Cutting a 2×5 ladder into fragments: lower bounds in the Hubbard model

The 10 sites have one orbital each, and the 13 bonds are 1–2–3–4–5, 6–7–8–9–10, 1–6, 2–7, 3–8, 4–9 and 5–10. The Hamiltonian is H = −t Σ hᵢⱼ + U Σ nᵢ↑nᵢ↓, where hᵢⱼ = Σσ (c†ᵢσ cⱼσ + h.c.) hops along a bond. Here t = 1 and U = 12, so energies are in units of t.

We bound E₀, the lowest energy of this finite lattice model with nine electrons, using interacting pieces of at most six sites.

Bounds are rounded outwards (lower ones down, upper ones up). Gaps and percentages come from the printed numbers.

From above, the best determinant found, with Sᶻ = 3/2, gives −3.434 and a Lanczos vector of spin 1/2 over 52,920 determinants gives E₀ ≤ −4.410, with a hopping energy of −6.25. For a lower bound, put xᵢ = nᵢ − 1 and qᵢ = xᵢ²/2. Since Σxᵢ = −1, the on-site terms equal 12Σqᵢ − 6, and any multiple μ(Σxᵢ + 1) can be subtracted. If H is cut into pieces, E₀ is at least the sum of their lowest eigenvalues, each taken over all electron numbers N and spins S (Anderson's bound).

Start with the stars (a site and its neighbours). Each term is shared equally among those of the 10 pieces that contain it. Here μ = −4.2, which leaves a constant of −1.8. Like pieces share a row.

piece | how many | N, S | energy ≥
−0.5(h₁₂ + h₂₃ + h₂₇) + 4q₁ + 3(q₂ + q₃ + q₇) + 1.4x₁ + 1.05(x₂ + x₃ + x₇) | 4 | 3, 1/2 | −0.625
−0.5(h₁₂ + h₁₆) + 4(q₁ + q₆) + 3q₂ + 1.4(x₁ + x₆) + 1.05x₂ | 4 | 3, 1/2 | −0.380
−0.5(h₂₃ + h₃₄ + h₃₈) + 3(q₂ + q₃ + q₄ + q₈) + 1.05(x₂ + x₃ + x₄ + x₈) | 2 | 3, 1/2 | −0.649

So E₀ ≥ −1.8 − 4×0.625 − 4×0.380 − 2×0.649 = −7.118. The pieces' ground states disagree: ⟨h₁₂⟩ is 0.59 in {1, 2, 3, 7} but 0.80 in {1, 2, 6} (the symmetry-averaged trial state has 0.57), and ⟨q₂⟩ is 0.028 in {1, 2, 6} but 0.209 in {1, 2, 3, 7} (the trial state has 0.071). Moving a little of a term to the piece where it contributes the higher energy raises the sum.

The next table tunes the shares, then adds a free-electron piece that spans the whole graph (its minimum is −Σ|one-electron levels|), and then lets overlapping pieces trade terms Sᵢ·Sⱼ, xᵢxⱼ and longer hops that cancel in the sum. Each entry has its own tuned μ. A piece that lies inside a larger one is dropped.

pieces | how many | sites in each | equal | tuned | free piece | trades | gap/hopping energy | seconds
bonds | 13 | 2 | −10.665 | −10.533 | −9.627 | −9.627 | 83% | 0.5
stars | 10 | 3–4 | −7.016 | −6.338 | −6.338 | −6.257 | 30% | 0.8
connected triples | 22 | 3 | −7.915 | −7.485 | −7.485 | −7.341 | 47% | 1.1
squares | 4 | 4 | −6.140 | −6.069 | −6.069 | −6.056 | 26% | 0.6
connected sets of four | 32 | 4 | −7.393 | −5.681 | −5.681 | −5.514 | 18% | 4.4
fused squares (joined in pairs where they share a bond) | 3 | 6 | −5.175 | −4.821 | −4.821 | −4.810 | 6.4% | 6.8
bonds with all their neighbours | 7 | 6 | −5.991 | −4.821 | −4.821 | −4.803 | 6.3% | 14

For the bonds with all their neighbours, the three steps remove 74%, 0% and 1% of the equal shares' gap.

Here is a whole certificate on the fused squares, with the shares from the column “tuned” rounded. Here μ = −4.4, which leaves a constant of −1.6. Copies are images under the symmetries of H. A piece's slack is its mean in the symmetry-averaged trial state less its bound.

piece | copies | N, S | energy ≥ | slack
−(h₁₂ + h₁₆ + h₆₇) − 0.8(h₂₃ + h₇₈) − 0.9h₂₇ − 0.4h₃₈ + 12(q₁ + q₆) + 10.8(q₂ + q₇) + 4.9(q₃ + q₈) + 4.4(x₁ + x₆) + 4(x₂ + x₇) + 1.8(x₃ + x₈) | 2 | 5, 1/2 | −1.442 | 0.148
−0.2(h₂₃ + h₃₄ + h₃₈ + h₇₈ + h₈₉) − 0.1(h₂₇ + h₄₉) + 1.2(q₂ + q₄ + q₇ + q₉) + 2.2(q₃ + q₈) + 0.4(x₂ + x₄ + x₇ + x₉) + 0.8(x₃ + x₈) | 1 | 5, 1/2 | −0.359 | 0.136

So E₀ ≥ −1.6 − 2×1.442 − 0.359 = −4.843. The slacks of all copies add up to 0.432, which is this certificate's gap up to rounding, and 69% of that lies in the piece on {1, 2, 3, 6, 7, 8} and its image. The best entry in the table of all the cuts gives −4.803 ≤ E₀ ≤ −4.410.